Ground-state bootstrap of a soft mode with two components

On the whole of ℝ², with ħ = 1, H = ½(p_x² + p_y²) + V and
  V = (x² + y²) + (x² + y²)² − x²y² + (x + y).
Bound the ground energy E₀ on both sides.

Bounds, including derived ones, are rounded outwards (lower ones down, upper ones up). Widths and growth factors come from the printed numbers, and keep two significant digits.

Expanded, V = x⁴ + x²y² + y⁴ + x² + y² + x + y. The ground state is invariant under (x, y) → (y, x). The partial derivatives of V are
  V_x = 4x³ + 2xy² + 2x + 1
  V_y = 2x²y + 4y³ + 2y + 1
Stationarity, ⟨[H, O]⟩ = 0, gives
  O = xp_x: ⟨p_x²⟩ = 4⟨x⁴⟩ + 2⟨x²y²⟩ + 2⟨x²⟩ + ⟨x⟩
  O = p_x: 4⟨x³⟩ + 2⟨xy²⟩ + 2⟨x⟩ + 1 = 0
So E₀ = ⟨ε⟩, with ε = 3x⁴ + 3x²y² + 3y⁴ + 2x² + 2y² + 1.5x + 1.5y.

Every state has ⟨O†O⟩ ≥ 0, and the ground state also has ⟨O†[H, O]⟩ ≥ 0, as O cannot lower its energy. For O = ∂_x + W, with a polynomial W, these are ⟨P⟩ ≥ 0 and ⟨N⟩ ≥ 0, where
  P = xV_x + W² − W_x, N = ½V_xx − 2WV_x + 0.5|∇W|², and likewise in the other variables.

From below:
  O = ∂_x + 0.47 + 1.9x − 0.03y − 0.35x² − 0.17y²: P₁ = 4.1225x⁴ + 2.119x²y² + 0.0289y⁴ − 1.33x³ + 0.021x²y − 0.646xy² + 0.0102y³ + 5.281x² − 0.114xy − 0.1589y² + 3.486x − 0.0282y − 1.6791
  O = ∂_y + 0.47 − 0.03x + 1.9y − 0.17x² − 0.35y²: P₂ = 0.0289x⁴ + 2.119x²y² + 4.1225y⁴ + 0.0102x³ − 0.646x²y + 0.021xy² − 1.33y³ − 0.1589x² − 0.114xy + 5.281y² − 0.0282x + 3.486y − 1.6791
  ε − 0.5P₁ − 0.5P₂ = 0.9243x⁴ + 0.881x²y² + 0.9243y⁴ + 0.6599x³ + 0.3125x²y + 0.3125xy² + 0.6599y³ − 0.56105x² + 0.114xy − 0.56105y² − 0.2289x − 0.2289y + 1.6791
This equals 1.49 + vᵀGv, where the positive pivots of G's Gaussian elimination show that it is a sum of squares:
  v = (y², x², y, x, 1), G = [0.9243, 0.4405, 0.32995, 0.15625, −0.35; 0.4405, 0.9243, 0.15625, 0.32995, −0.35; 0.32995, 0.15625, 0.13895, 0.057, −0.11445; 0.15625, 0.32995, 0.057, 0.13895, −0.11445; −0.35, −0.35, −0.11445, −0.11445, 0.1891], pivots ≈ 0.92, 0.71, 0.021, 0.021, 3.8×10⁻⁴
Hence E₀ ≥ 1.49.

From above:
  O = ∂_x + 2.6x: N₃ = −20.8x⁴ − 10.4x²y² − 4.4x² + y² − 5.2x + 4.38
  O = ∂_y + 2.6y: N₄ = −10.4x²y² − 20.8y⁴ + x² − 4.4y² − 5.2y + 4.38
  −ε − 0.2N₃ − 0.2N₄ + 0.1V_x + 0.1V_y = 1.16x⁴ + 1.16x²y² + 1.16y⁴ + 0.4x³ + 0.2x²y + 0.2xy² + 0.4y³ − 1.32x² − 1.32y² − 0.26x − 0.26y − 1.552
This equals −2.13 + vᵀGv:
  v = (y², x², y, x, 1), G = [1.16, 0.58, 0.2, 0.1, −0.7; 0.58, 1.16, 0.1, 0.2, −0.7; 0.2, 0.1, 0.08, 0, −0.13; 0.1, 0.2, 0, 0.08, −0.13; −0.7, −0.7, −0.13, −0.13, 0.578], pivots ≈ 1.2, 0.87, 0.046, 0.039, 0.0087
Hence E₀ ≤ 2.13.

Give weight 1 to x and y and weight 2 to each momentum. Both conditions, for all O up to a total weight, and stationarity, for products of two such O, form a semidefinite program in the moments. Its least and greatest ⟨H⟩ bound E₀, and its duals are checked exactly. The width between the bounds is relative to the zero-point energy, E₀ − min V ≈ 2.11.

constraints | free moments | lower | upper | width | seconds
⟨V⟩ with position moments only | 8 | −0.4105 | none | — | 0.01
weight 2, without ⟨O†[H, O]⟩ ≥ 0 | 7 | 1.50 | none | — | 0.01
weight 2 (8 operators) | 10 | 1.50 | 2.04 | 0.26 | 0.02
weight 3 (16 operators) | 20 | 1.7021 | 1.718 | 0.0075 | 0.06
weight 4 (30 operators) | 30 | 1.7039685 | 1.70412 | 7.2×10⁻⁵ | 0.2
weight 5 (50 operators) | 48 | 1.70397381 | 1.70397388 | 3.3×10⁻⁸ | 0.7

Trial states give E₀ ≤ 1.7054 (Hartree product) and E₀ ≤ 1.70397383 (44 oscillator states a variable). The bootstrap's upper bound passes the first at weight 4.

With constraints left out at weight 4, each bound's distance from the opposite end of the best interval, [1.70397381, 1.70397383], grows by the factor in brackets:

restriction | lower | upper
momenta appear in no product | 1.6974 (×1200) | 2.04 (×2300)
no product of two momenta | 1.703935 (×7.3) | 1.70425 (×1.9)
no O above weight 2 mixes variables | 1.7024 (×300) | 1.7078 (×26)
⟨O†O⟩ only without momenta | 1.48 (×42000) | 1.729 (×170)
⟨O†[H, O]⟩ ≥ 0 only to weight 3, stationarity kept | 1.70301 (×180) | 1.718 (×96)

The same constraints bound other means. The further columns are uncertified.

mean of | certified at weight 4 | a loose optimum at weight 2, without ⟨O†[H, O]⟩ ≥ 0 | Hartree product state
x | [−0.19750, −0.19741] | −0.18 | −0.20
x² | [0.25655, 0.25665] | 0.28 | 0.26
xy | [0.03677, 0.03686] | 0.027 | 0.039
x⁴ | [0.18006, 0.18019] | 0.11 | 0.18
p_x² | [1.16230, 1.16253] | 0.99 | 1.16

The covariance of x and y is in [−0.00224, −0.00211], so they are anticorrelated. O = x − y + 0.05x² − 0.05y² − 0.06x³ + 0.03x²y − 0.03xy² + 0.06y³ has zero mean, ⟨O[H, O]⟩ ≤ 0.8704 and ⟨O²⟩ ≥ 0.3843, so E₁ − E₀ ≤ 2.265 (diagonalization gives 2.263). The harmonic approximation min V + ½Σω, with min V ≈ −0.410 and ω ≈ 1.82, 2.08, gives 1.54, which is provably too low.